Contact forces on a line: energy bounds for AAABC with masses 1 : 1 : 6

Particles on a continuous line, at zero total momentum, have H = Σpᵢ²/2mᵢ − Σgᵢⱼ δ(xᵢ − xⱼ), with ħ = 1, masses m_A = 1, m_B = 1 and m_C = 6, and couplings g_AA = −1, g_AB = 4, g_AC = 1 and g_BC = 1. Like particles are bosons. Bound the bottom E of the spectrum of AAABC, and test its stability.

Bounds given as decimals are rounded outwards (lower ones down, upper ones up), and decimal values of ε down. Percentages come from the printed numbers.

Pairs. If the kinetic energy is shared out as Σaᵢⱼpᵢⱼ², with pᵢⱼ conjugate to xᵢ − xⱼ, each attractive pair contributes at least −g²/4a. With μ the reduced mass, the naive a = 1/(8μ) drops the pairs' overall motion, and Hall and Post's a = (mᵢ + mⱼ)/(2μΣm) does not. Their optimized version also mixes spectators' momenta into each pᵢⱼ (particles are numbered alphabetically). Percentages are gaps to the best upper bound, relative to its size.
The attractive pairs AB, AC and BC get a = (1/4, 7/48, 7/48) and E ≥ 3 × (−16) + 3 × (−12/7) − 12/7 = −384/7 (284%), or a = (1/5, 49/120, 49/120) and E ≥ 3 × (−20) + 3 × (−30/49) − 30/49 = −3060/49 (337%). With p₁₄ = (p₁ − p₄)/2 − (20/89)(p₂ + p₃) − (11/89)p₅, p₁₅ = (p₁ − p₅)/2 − (19/91)(p₂ + p₃) − (10/91)p₄ and p₄₅ = (p₄ − p₅)/2 + (1/69)(p₁ + p₂ + p₃), the shares can be a = (0.7685, 0.1913, 0.1693), rounded down, and E ≥ −21.02 (47%).

Orderings. Cut space into the orderings of the particles, and split each contact's g into shares y and y′ for the two orderings that meet there. In one ordering, give the particles numbers u that step up by y from left to right. Completing the squares |∂ᵢΨ + 2mᵢuᵢΨ|², with Σmu shifted to 0, absorbs those shares and leaves the energy ε = −2[Σmu² − (Σmu)²/Σm], so E ≥ min ε. One choice is y = g/2. Another is Barta's, 2mᵢuᵢ = −∂ᵢ ln ψ for ψ = exp(−Σκᵢⱼ|xᵢ − xⱼ|) with κ = μg, and then ε is ψ's local energy. Mirror images are counted together.
Here κ = −1/2 (AA), 2 (AB), 6/7 (AC) and 6/7 (BC).
ordering | ε for y = g/2 | 2mu from ψ | its ε
AAABC | −341/20 | −13/7, −20/7, −27/7, 36/7, 24/7 | −1345/49
AAACB | −29/20 | −13/7, −20/7, −27/7, 12/7, 48/7 | −37
AABAC | −1181/20 | −13/7, −20/7, 8/7, 1/7, 24/7 | −365/49
AABCA | −349/20 | −13/7, −20/7, 8/7, 12/7, 13/7 | −59/7
AACAB | −49/4 | −13/7, −20/7, 0, −15/7, 48/7 | −1549/49
AACBA | −49/4 | −13/7, −20/7, 0, 20/7, 13/7 | −569/49
ABAAC | −641/20 | −13/7, −20/7, 8/7, 1/7, 24/7 | −365/49
ABACA | −221/5 | −13/7, −20/7, 8/7, 12/7, 13/7 | −59/7
ACAAB | −41/5 | −13/7, −12/7, −8/7, −15/7, 48/7 | −199/7
BAAAC | −101/20 | −48/7, 15/7, 8/7, 1/7, 24/7 | −1345/49
Halving is limited by AABAC, where u = (0, −1/2, 3/2, 7/2, 4) and E ≥ −2[443/4 − (57/2)²/10] = −1181/20 (313%). Barta's choice is limited by AAACB, and gives E ≥ −37 (159%).

Best shares. Maximizing min ε, with y + y′ ≥ g at each contact, is a convex problem, whose solution is rounded here. The last column compares its multipliers with the orderings' probabilities in the best one-term trial state, each rounded so that they add up to 1.
ordering | y | ε | probability
AAABC | −0.5, −0.5, 3.11, −1.02 | −15.44 | 0.071 / 0.060
AAACB | −0.5, −0.5, 1.55, 2.02 | −15.53 | 0.075 / 0.045
AABAC | −0.5, 1.75, 0.89, −0.22 | −15.50 | 0.073 / 0.102
AABCA | −0.5, 2.09, −0.01, 1.22 | −15.45 | 0.143 / 0.169
AACAB | −0.5, 1.02, −0.55, 3.03 | −15.50 | 0.115 / 0.070
AACBA | −0.5, 1.42, 1.01, 0.97 | −15.53 | 0.146 / 0.153
ABAAC | 0.59, 2.25, −0.5, 0.06 | −15.54 | 0.071 / 0.104
ABACA | 0.76, 1.91, −0.42, 0.94 | −15.56 | 0.139 / 0.172
ACAAB | 0.61, −0.02, −0.5, 3.24 | −15.59 | 0.110 / 0.078
BAAAC | 3.41, −0.5, −0.5, 0.39 | −15.54 | 0.057 / 0.047
So E ≥ −15.59, and with six decimals in y, E ≥ −15.52 (8.6%, 0.09 s).

Upper bounds. The state exp(−Σ c × gap between neighbours) is continuous if each rate c depends only on the two groups that the gap separates, and an ordering then has weight Π1/c, as does its mirror image.
Barta's ψ has c = 13/7 (A|AABC), 48/7 (B|AAAC), 24/7 (C|AAAB), 33/7 (AA|ABC), 33/7 (AB|AAC), 25/7 (AC|AAB) and 60/7 (BC|AAA), and the weighted mean of its ε gives E ≤ −12.97. Rates (2.6, 5.7, 4.3, 5.3, 5.2, 4.7, 8) give −14.09, and a sum of six such terms gives −14.29 (3.0 s).

Result. The same method bounds the fragments, whose energies are the break-up thresholds. For the whole cluster, −15.52 ≤ E ≤ −14.29. The thresholds obey E(AABC) ≥ −11.02, E(AAAB) ≥ −10.92, E(AAB) + E(AC) ≥ −8.13 and E(ABC) + E(AA) ≥ −5.87, and the rest are no lower than the last, so AAABC is stable by at least 3.2.